A moment hierarchy for spins 5/2 on a 9-site fragment of the face-centred cubic lattice

All 9 sites have spin s = 5/2. H = Σ J Sᵢ·Sⱼ over 16 bonds:
J = 1 on 1–4, 1–5, 1–7, 2–3, 2–5, 2–6, 3–5, 3–6, 3–9, 4–7, 4–8, 5–7, 5–8, 5–9, 6–9, 7–8
It has 1.0×10⁷ states and 8 site symmetries. Enclose its ground-state energy E₀.

Bounds are rounded outwards (lower ones down, upper ones up). Gaps and percentages come from the printed bounds.

Luttinger–Tisza. As a matrix, J + diag(μ) ⪰ 0 for μ = 2 on {1,2,4,6,8,9}, 1 on {3,7} and 4 on {5}. Then H + ½Σ μSᵢ² is a sum of squares, and E₀ ≥ −½Σ μ s(s+1) = −½(6×2×8.75 + 2×1×8.75 + 4×8.75) ≥ −78.750. With s² instead, unentangled states have ⟨H⟩ ≥ −56.250.

Or split H into solvable pieces and their symmetry images, and add up the minima. S(A) sums the spins on the sites A:
  0.5 S₅·S(1,2,8,9) ≥ −0.5×(5/2)×(10 + 1) = −13.75
  0.25 S(1,4,7)² ≥ 0.25×(1/2)×(3/2) = 0.1875; likewise S(2,3,6)², S(3,6,9)² and S(4,7,8)²
  0.25 S(1,5,7)² ≥ 0.25×(1/2)×(3/2) = 0.1875; likewise S(2,3,5)², S(3,5,9)² and S(5,7,8)²
  0.5 S₄·S(1,8) ≥ −0.5×(5/2)×(5 + 1) = −7.5; likewise S₆·S(2,9)
Pairs in several pieces get their full J: 2×0.5 = 1 on 1–4, 1–5, 1–7, 3–5, 3–6 (and pairs equivalent by symmetry). Subtract the squares' s(s+1) terms, 6×8.75 = 52.5. So E₀ ≥ −13.75 + 4×0.1875 + 4×0.1875 − 2×7.5 − 52.5 = −79.75. Luttinger–Tisza's optimum would make 0.5 S₅·S(1,2,8,9) ≈ −15.3, below its minimum.

From above, couple spins of sizes a and b to c (a ⊗ b → c), step by step. In a coupled state Sᵢ acts as gᵢS(A) (projection theorem), with g = 1 at first. Joining A to B adds the energy K times the product S(A)·S(B), where K = Σ J gᵢgⱼ over the bonds between them:
  Align S(1,8) to 5: g = 1/2.
  Align S(2,9) to 5: g = 1/2.
  S(1,8) with S₇, 5 ⊗ 5/2 → 9/2: product (24.75 − 30 − 8.75)/2 = −7, K = 2×1×(1/2) = 1, energy −7; g scales by (30 − 7)/24.75 = 92/99 and 7/99.
  S(1,7,8) with S₄, 9/2 ⊗ 5/2 → 2: product (6 − 24.75 − 8.75)/2 = −13.75, K = 2×1×(46/99) + 1×(7/99) = 1, energy −13.75; g scales by (24.75 − 13.75)/6 = 11/6 and −5/6.
  S(2,9) with S₃, 5 ⊗ 5/2 → 9/2: product (24.75 − 30 − 8.75)/2 = −7, K = 2×1×(1/2) = 1, energy −7; g scales by (30 − 7)/24.75 = 92/99 and 7/99.
  S(2,3,9) with S₆, 9/2 ⊗ 5/2 → 2: product (6 − 24.75 − 8.75)/2 = −13.75, K = 2×1×(46/99) + 1×(7/99) = 1, energy −13.75; g scales by (24.75 − 13.75)/6 = 11/6 and −5/6.
  S(1,4,7,8) with S(2,3,6,9), 2 ⊗ 2 → 4: product (20 − 6 − 6)/2 = 4, K = 0, energy 0; g scales by 1/2 and 1/2.
  S(1,2,3,4,6,7,8,9) with S₅, 4 ⊗ 5/2 → 3/2: product (3.75 − 20 − 8.75)/2 = −12.5, K = 4×1×(23/54) + 2×1×(7/108) = 11/6, energy −275/12.
So E₀ ≤ −2×7 − 2×13.75 − 275/12 = −773/12, with S = 3/2.

Matrix-product states of spin 3/2 keeping 10, 30 and 78 multiplets (1 s) certify E₀ ≤ −65.455, −65.5078 and −65.5078. From below, minimize ⟨H⟩ over moments that obey ⟨O†O⟩ ≥ 0 for O in a growing span of operators, and two commutator conditions that any ground state meets. Quadratics are Sᵢ·Sⱼ, Sᵢ×Sⱼ and the symmetric traceless tensors SᵢᵃSⱼᵇ (also with i = j). Gaps are relative to the best trial energy, −65.5078:
  the identity and the 9 spins, which is Luttinger–Tisza with the best μ (13 moments, <0.1 s): E₀ ≥ −78.750, gap 20%
  + quadratics on the 16 bonds (107 moments, <0.1 s): E₀ ≥ −66.331, gap 1.3%
  + quadratics on 29 pairs within distance 2 (167 moments, 0.2 s): E₀ ≥ −65.689, gap 0.28%
  + quadratics on all 36 pairs (181 moments, 0.2 s): E₀ ≥ −65.644, gap 0.21%
  + ⟨[H, Sᵢ·Sⱼ×Sₖ]⟩ = 0 (181 moments, 0.1 s): E₀ ≥ −65.637, gap 0.20%
  + ⟨[O†, [H, O]]⟩ ≥ 0 (181 moments, 0.6 s): E₀ ≥ −65.628, gap 0.18%
  + Sᵢ(Sⱼ·Sₖ) and Sᵢ·Sⱼ×Sₖ on connected sites (844 moments, 1 s): E₀ ≥ −65.5136, gap 0.0089%
So −7.27929 ≤ E₀/9 ≤ −7.27864. Entanglement gains at least −56.25 + 65.5078 = 9.2578, and the enclosure's width, 0.0058, is 0.063% of that.

The quadratics gain 13.106 in reaching −65.644. That bound falls to −67.393 (13% of the gain lost) without Sᵢ·Sⱼ, falls to −75.829 (78% of the gain lost) without Sᵢ×Sⱼ and falls to −65.657 (under 1% of the gain lost) without the tensors.

Uncertified mean ⟨Sᵢ·Sⱼ⟩ in the last relaxation (trial state in brackets), for 29 of the 36 pairs:
  distance 1: −6.28 (−6.28) on 4 pairs like 1–4, −5.69 (−5.68) on 4 pairs like 1–5, −3.33 (−3.50) on 4 pairs like 1–7, −1.02 (−0.87) on 2 pairs like 3–5, −1.13 (−0.96) on 2 pairs like 3–6
  distance 2: 4.00 (3.97) on 4 pairs like 1–2, 0.72 (0.60) on 4 pairs like 1–3
  distance 3: −4.68 (−4.66) on 4 pairs like 1–6
  distance 4: 5.23 (5.23) on 4–6
The pieces' gap of 22% arises as the trial state's unrounded correlations give 0.5 S₅·S(1,2,8,9) ≈ −11.4 against −13.75, 0.25 S(1,4,7)² ≈ 1.2 against 0.1875, 0.25 S(1,5,7)² ≈ 1.5 against 0.1875 and 0.5 S₄·S(1,8) ≈ −6.3 against −7.5.

With ⟨H⟩ at most the trial energy, quadratics and commutators certify that in any ground state ⟨Sᵢ·Sⱼ⟩, averaged over the 2 pairs like 3–5, is in [−1.95, −0.13], out of [−8.75, 6.25]. Likewise 1.9 ≤ S(S+1) ≤ 8, so the total spin is 3/2.